Counting the vibrational levels of ⁶⁹Ga⁺–⁸⁴Kr

Let ρ = r/(3.1 Å) > 0 be the scaled separation in ⁶⁹Ga⁺–⁸⁴Kr, and u = 1/ρ. Without rotation, in cm⁻¹,

H = −B d²/dρ² + V, B = 0.04636, V = −1910u⁴ + 4030u⁶ − 22920u⁸ + 35560u¹⁰ − 20570u¹² + 4230u¹⁴.

B belongs to the reduced mass 37.84 daltons. V was fitted to counterpoise-corrected CCSD(T) energies in a diffuse triple-zeta basis from 2.5 to 7.3 Å (rms error 0.3% of the depth), so its coefficients are not the true long-range constants. The rounded numbers define H, whose continuum starts at 0.

Bound the number N of negative eigenvalues, and the scattering length of this model. All claims are about this model, not about experiment.

Bounds on the scattering length, and figures marked "at least" or "at most", are rounded outwards (lower ones down, upper ones up).

The substitution ψ(ρ) = ρφ(u) turns ⟨H⟩/B into ∫(φ′² + qφ²)du, where bound states have φ(0) = 0, and

q = V/(Bu⁴) ≈ −41200 + 86930u² − 494400u⁴ + 767000u⁶ − 443700u⁸ + 91240u¹⁰.

The long tail is now a finite well, since q ≥ 0 beyond u ≈ 1.17226. Bargmann's bound is the integral of u|q| over that well, about 28308.11 − 41039.64 + 213832.04 − 341926.01 + 217443.09 − 51206.06 = 25411.53, so N ≤ 25411.

The curve Au⁶ − Cu⁴ is solvable at zero energy, by u·exp(−√(A/B)u²/2) times Laguerre polynomials, and gains a level each time C/√(AB) passes 3, 7, 11, …. It lies under V for A = 2500 and C = 4193, as 2283 + 1530u² − 22920u⁴ + 35560u⁶ − 20570u⁸ + 4230u¹⁰ ≥ 0. Then C/√(AB) = 389.48, so N ≤ 97.

By Sturm's oscillation theorem, N is the number of nodes of the solution of φ″ = qφ that decays into the repulsive wall; it need not vanish at u = 0. Enclose q between staircases and integrate from a point beyond which q ≥ 0. The higher staircase, started with φ = 0, raises H and can only lose nodes. The lower one, started with φ′ = 0, can only gain them. On 5 steps of 0.24, with the phase 0.24√(−q) of each step in units of π:

u | q at most | phase | nodes so far | q at least | phase | nodes so far
1.2 to 0.96 | 6300 | – | 0 | −40100 | 15.30 | 15
0.96 to 0.72 | −40000 | 15.28 | 15 | −51800 | 17.39 | 33
0.72 to 0.48 | −39200 | 15.13 | 30 | −50800 | 17.22 | 50
0.48 to 0.24 | −36600 | 14.62 | 45 | −39300 | 15.14 | 65
0.24 to 0 | −37600 | 14.81 | 60 | −41200 | 15.51 | 81

These staircases give 60 ≤ N ≤ 81. Once the two counts agree, no level crosses zero between the staircases, and the scattering length −3.1φ′(0)/φ(0) Å lies between theirs. Starting from u = 1.3:

steps | N | scattering length (Å) | time
16 | 69 to 76 | no bound | 70 ms
64 | 71 to 73 | no bound | 200 ms
256 | 72 to 73 | no bound | 20 ms
1024 | 72 | [−743, −317] | 80 ms
4096 | 72 | [−544, −451] | 300 ms
16384 | 72 | [−508, −484] | 1.2 s
65536 | 72 | [−498.6, −492.9] | 4.8 s

So ⁶⁹Ga⁺–⁸⁴Kr has exactly 72 vibrational levels in this model. Bargmann's integral is 353 times that, and the solvable curve has 25 too many. The semiclassical count, the integer part of ∫√(−q)du/π + 1/4 = 72.712, is right. Gribakin and Flambaum's estimate of the length is −629.226 tan 72.2124410π = −495.85 Å, which is not excluded. Some other isotopes, with 65536 steps:

pair | B | semiclassical | N | scattering length (Å)
⁶⁹Ga⁺–⁸²Kr | 0.04687 | 72.32 | 72 | [402.8, 407.7]
⁷¹Ga⁺–⁸²Kr | 0.04615 | 72.88 | 72 | [−1564, −1538]
⁶⁹Ga⁺–⁸⁶Kr | 0.04587 | 73.10 | 73 | [1962, 2000]
⁷¹Ga⁺–⁸⁶Kr | 0.04515 | 73.68 | 73 | [−398.6, −393.6]

Gaps and ratios use the printed bounds unless stated. Intermediate decimals and uncertified values are each rounded from full precision.